Blume–Capel model on the fcc lattice, with J₁, J₂, J₃, J₄ and D

The infinite fcc lattice consists of the integer points (x, y, z) with x + y + z even, with metric R² = x² + y² + z². Each site has a spin S = 0 or ±1, and H = Σ J SᵢSⱼ + Σ D Sᵢ², counting each pair once, with couplings labelled by symmetry class.

class | R² | example | pairs per site
1 | 2 | (0,0,0) to (1,1,0) | 6
2 | 4 | (0,0,0) to (2,0,0) | 3
3 | 6 | (0,0,0) to (2,1,1) | 12
4 | 8 | (0,0,0) to (2,2,0) | 6

Bound the ground-state energy per site, E₀, for (J₁, J₂, J₃, J₄, D) = (3, 2, −1, 1, 1), (10, −5, 4, 8, −13) and (4, 4, 3, −1, 8).

With spatial averages Q = ⟨S²⟩ and C = ⟨SᵢSⱼ⟩, the energy per site is E = 6J₁C₁ + 3J₂C₂ + 12J₃C₃ + 6J₄C₄ + DQ. An inequality that holds in every state of a small cluster can be averaged over all the cluster's symmetry images. That makes it a linear constraint on these moments in any configuration, periodic or not. Below, a, b, c, … are the values on a cluster's sites, in order, and brackets give the classes of their pairs. Each step adds a constraint that the last optimum violates, and minimizes E again. The steps were picked from a wider search, with the final certificate known.

For (3, 2, −1, 1, 1), E = Q + 18C₁ + 6C₂ − 12C₃ + 6C₄. Term by term, E ≥ −42 at the moments (Q, C₁, C₂, C₃, C₄) = (0, −1, −1, 1, −1).
On the pair a (0,0,0), b (2,1,1) [in class 3], the integer N = a−b has ⟨N⟩ = 0 and ⟨N²⟩ = 2Q − 2C₃, so N(N−1) ≥ 0 gives L₁ = Q − C₃ ≥ 0. It was −1 at the last optimum; now linear programming gives E ≥ −41 at (1, −1, −1, 1, −1).
On the triangle a (0,0,0), b (2,2,0), c (1,1,2) [ac, bc in class 3; ab in 4], (2c−a−b)(2c−a−b−1) ≥ 0 gives L₂ = 3Q − 4C₃ + C₄ ≥ 0. It was −2; now E ≥ −35 at (1, −1, −1, 1/2, −1).
On a (0,0,0), b (1,1,0), c (2,1,1), d (1,2,1), e (0,0,2), add these lines, whose means follow the arrows:
  bc + bd + cd − ab → 2C₁
  ae → C₂
  −(ac + ad + be + ce + de) → −5C₃
Over 3⁵ states the least sum is −2, so L₃ = 2 + 2C₁ + C₂ − 5C₃ ≥ 0. It was −7/2; now E ≥ −413/15 at (1/15, −1, −1, −1/5, −1).
On (0,0,0), (2,2,0) [in class 4], a² + b² + 2ab ≥ 0 in all 3² states, so L₄ = Q + C₄ ≥ 0. It was −14/15; now E ≥ −133/5 at (1, −1, −1, −1/5, −1).
On a (0,0,0), b (1,1,0), c (2,2,0), d (2,0,2), e (0,2,2), add:
  −(ab + bc) → −2C₁
  −(bd + be) → −2C₃
  ac + ad + ae + cd + ce + de → 6C₄
Over 3⁵ states the least sum is −2, so L₅ = 1 − C₁ − C₃ + 3C₄ ≥ 0. It was −4/5; now E ≥ −379/15 at (11/15, −1, −1, −1/5, −11/15).
On the regular octahedron a (1,0,−1), b (1,−1,0), c (0,0,0), d (2,0,0), e (1,1,0), f (1,0,1), add:
  a² + b² + c² + d² + e² + f² → 6Q
  2(ab + ac + ad + ae + bc + bd + bf + ce + cf + de + df + ef) → 24C₁
  2(af + be + cd) → 6C₂
Over 3⁶ states the least sum is 0, so L₆ = Q + 4C₁ + C₂ ≥ 0. It was −64/15; now E ≥ −9 at (1, −1/2, 1, 2/5, −11/30).
The certificate is E + 9 = 2L₃ + 2L₅ + 4L₆ + 3(1 − Q), in which no term is negative. From above, a search of periodic cells suggests S = −1 where 2x + z ≡ 0, 1 mod 4; otherwise S = +1 (4-site cell). Per cell SᵢSⱼ sums to −8 over 24, 4 over 12, 16 over 48 and −8 over 24 pairs, and the moments are (1, −1/3, 1/3, 1/3, −1/3), so E₀ = −9.
Relative to the ordering energy (a uniformly random configuration’s energy minus this one’s), 2/3 + 9 = 29/3, the gap went 341%, 331%, 269%, 192%, 182%, 168%, 0, and dropping one constraint reopens it to 55% (L₃), 46% (L₅) or 168% (L₆). The simpler choice of S = 0 everywhere has moments (0, 0, 0, 0, 0), so the certificate's nonzero terms are L₃ = 2, L₅ = 1 and 1 − Q = 1, and it lies 2·2 + 2·1 + 3·1 = 9 above the lower bound.

For (10, −5, 4, 8, −13), E = −13Q + 60C₁ − 15C₂ + 48C₃ + 48C₄. With L₁ to L₆, E ≥ −146 at (1, −1/2, 1, −1, −5/6).
On (0,0,0), (2,0,0), (0,2,0) [ab, ac in 2; bc in 4], (b+c−2a)(b+c−2a−1) ≥ 0 gives L₇ = 3Q − 4C₂ + C₄ ≥ 0. It was −11/6; now E ≥ −6406/49 at (1, −19/49, 27/49, −1, −39/49).
On (0,0,0), (1,1,0), (1,0,1) [all pairs in class 1], ab + ac + bc ≥ −1 in all 3³ states, so L₈ = 1 + 3C₁ ≥ 0. It was −8/49; now E ≥ −380/3 at (1, −1/3, 5/9, −1, −7/9).
On (1,2,−1), (0,0,0), (2,1,1) [all pairs in class 3], ab + ac + bc ≥ −1 in all 3³ states, so L₉ = 1 + 3C₃ ≥ 0. It was −2; now E ≥ −509/6 at (1, −1/3, 11/18, −1/3, −5/9).
On (2,0,0), (0,2,0), (0,0,2) [all pairs in class 4], ab + ac + bc ≥ −1 in all 3³ states, so L₁₀ = 1 + 3C₄ ≥ 0. It was −2/3; now E ≥ −75 at (1, −1/3, 2/3, −1/3, −1/3).
On the sites of L₇, −ab − ac + bc ≥ −1 in all 3³ states, so L₁₁ = 1 − 2C₂ + C₄ ≥ 0. It was −2/3; now E ≥ −70 at (1, −1/3, 1/3, −1/3, −1/3).
On a (0,0,0), b (2,0,0), c (1,1,0), d (0,2,0), e (0,0,2), add:
  bc + cd − ac → C₁
  −(ab + ad + ae) → −3C₂
  ce → C₃
  bd + be + de → 3C₄
Over 3⁵ states the least sum is −2, so L₁₂ = 2 + C₁ − 3C₂ + C₃ + 3C₄ ≥ 0. It was −2/3; now E ≥ −830/13 at (1, −11/39, 5/39, −1/3, −1/3).
On a (0,0,0), b (1,1,0), c (2,2,0), d (1,0,1), e (0,1,1), f (2,0,2), g (0,2,2), add:
  ab + ad + ae + bc + bd + be + de + df + eg → 9C₁
  bf + bg + cd + ce + dg + ef → 6C₃
  ac + af + ag + cf + cg + fg → 6C₄
Over 3⁷ states the least sum is −3, so L₁₃ = 1 + 3C₁ + 2C₃ + 2C₄ ≥ 0. It was −46/39; now E ≥ −216/5 at (1, −1/15, 7/15, −1/3, −1/15).
The certificate is E + 216/5 = (13/5)L₉ + (33/5)L₁₁ + (3/5)L₁₂ + (99/5)L₁₃ + 13(1 − Q). Take S = −1 at (1,0,−3), (0,1,−3), (1,2,−3), (0,0,−2), (0,0,0), (1,1,0), (0,2,0), (1,0,1), (1,2,1), (1,0,3), (1,2,3), (0,0,4), (1,1,4), (0,2,4), (0,0,6); otherwise S = +1, with periods (2,0,0), (1,3,0), (0,0,10) (30-site cell). Per cell SᵢSⱼ sums to 4 over 180, 34 over 90, −120 over 360 and −28 over 180 pairs, and the moments are (1, 1/45, 17/45, −1/3, −7/45), so −216/5 ≤ E₀ ≤ −204/5. The gap, (33/5)·(4/45) + (3/5)·(4/45) + (99/5)·(4/45) = 12/5, comes from L₁₁ = 4/45, L₁₂ = 4/45 and L₁₃ = 4/45. The search did not close it.
Relative to the ordering energy, −26/3 + 204/5 = 482/15, the gap went 327%, 280%, 267%, 137%, 106%, 91%, 72%, 7.5%, and dropping one constraint widens it to 24% (L₉), 12% (L₁₁), 7.9% (L₁₂) or 72% (L₁₃). The simpler choice of S = −1 where 3y + 4z ≡ 0, 1, 3, 4, 7, 10 mod 12; otherwise S = +1 (12-site cell) has moments (1, 0, 1/3, −1/3, −1/9), so the certificate's nonzero terms are L₁₁ = 2/9, L₁₂ = 1/3 and L₁₃ = 1/9, and it lies (33/5)·(2/9) + (3/5)·(1/3) + (99/5)·(1/9) = 58/15 above the lower bound.

For (4, 4, 3, −1, 8), E = 8Q + 24C₁ + 12C₂ + 36C₃ − 6C₄. With L₁ to L₁₃, E ≥ −24 at (0, 1/4, −1, −1/3, 1).
On the sites of L₄, (a−b)(a−b−1) ≥ 0 gives L₁₄ = Q − C₄ ≥ 0. It was −1; now E ≥ −22 at (1, 0, −1, −1/3, 1).
On a (0,0,0), b (2,0,0), c (1,1,0), d (0,−1,1), e (2,−1,1), f (1,1,2), add:
  2f² → 2Q
  ac + ad + bc + be → 4C₁
  2cf + ab + de → 4C₂
  2(af + bf + df + ef) + ae + bd + cd + ce → 12C₃
Over 3⁶ states the least sum is −2, so L₁₅ = 1 + Q + 2C₁ + 2C₂ + 6C₃ ≥ 0. It was −2; now E ≥ −14 at (1, −1/3, 1/3, −1/3, 1).
On a (1,0,−1), b (1,−1,0), c (0,0,0), d (2,0,0), e (1,1,0), f (1,0,1), g (0,1,1), add:
  ab + ac + ad + ae + bc + bd + bf + ce + cf + cg + de + df + ef + eg + fg → 15C₁
  af + be + cd → 3C₂
  ag + bg + dg → 3C₃
Over 3⁷ states the least sum is −3, so L₁₆ = 1 + 5C₁ + C₂ + C₃ ≥ 0. It was −2/3; now E ≥ −12 at (1, −1/6, 1/6, −1/3, 1).
On a (0,1,−1), b (2,1,−1), c (0,0,0), d (2,0,0), e (0,2,0), f (2,2,0), g (0,1,1), k (2,1,1) [ac, ae, bd, bf, cg, dk, eg, fk in 1; ab, ag, bk, cd, ce, df, ef, gk in 2; ad, af, bc, be, ck, dg, ek, fg in 3; ak, bg, cf, de in 4], N = b+c+e+k−a−d−f−g has ⟨N⟩ = 0 and ⟨N²⟩ = 8Q − 16C₁ + 16C₃ − 8C₄, so N(N−1) ≥ 0 gives L₁₇ = Q − 2C₁ + 2C₃ − C₄ ≥ 0. It was −1/3; now E ≥ −10 at (1, −1/6, 1/6, −1/3, 2/3).
The certificate is E + 10 = 3L₁₅ + 6L₁₆ + 6L₁₇ + (1 − Q). Take S = −1 where x + y − z ≡ 0 mod 4; otherwise S = +1 (2-site cell). Per cell SᵢSⱼ sums to 0 over 12, −6 over 6, 0 over 24 and 12 over 12 pairs, and the moments are (1, 0, −1, 0, 1), so E₀ = −10.
Relative to the ordering energy, 16/3 + 10 = 46/3, the gap went 91%, 78%, 26%, 13%, 0, and dropping one constraint reopens it to 40% (L₁₅), 26% (L₁₆) or 13% (L₁₇). The simpler choice of S = 0 everywhere has moments (0, 0, 0, 0, 0), so the certificate's nonzero terms are L₁₅ = 1, L₁₆ = 1 and 1 − Q = 1, and it lies 3·1 + 6·1 + 1 = 10 above the lower bound.

The searches whose results were kept took 5 s.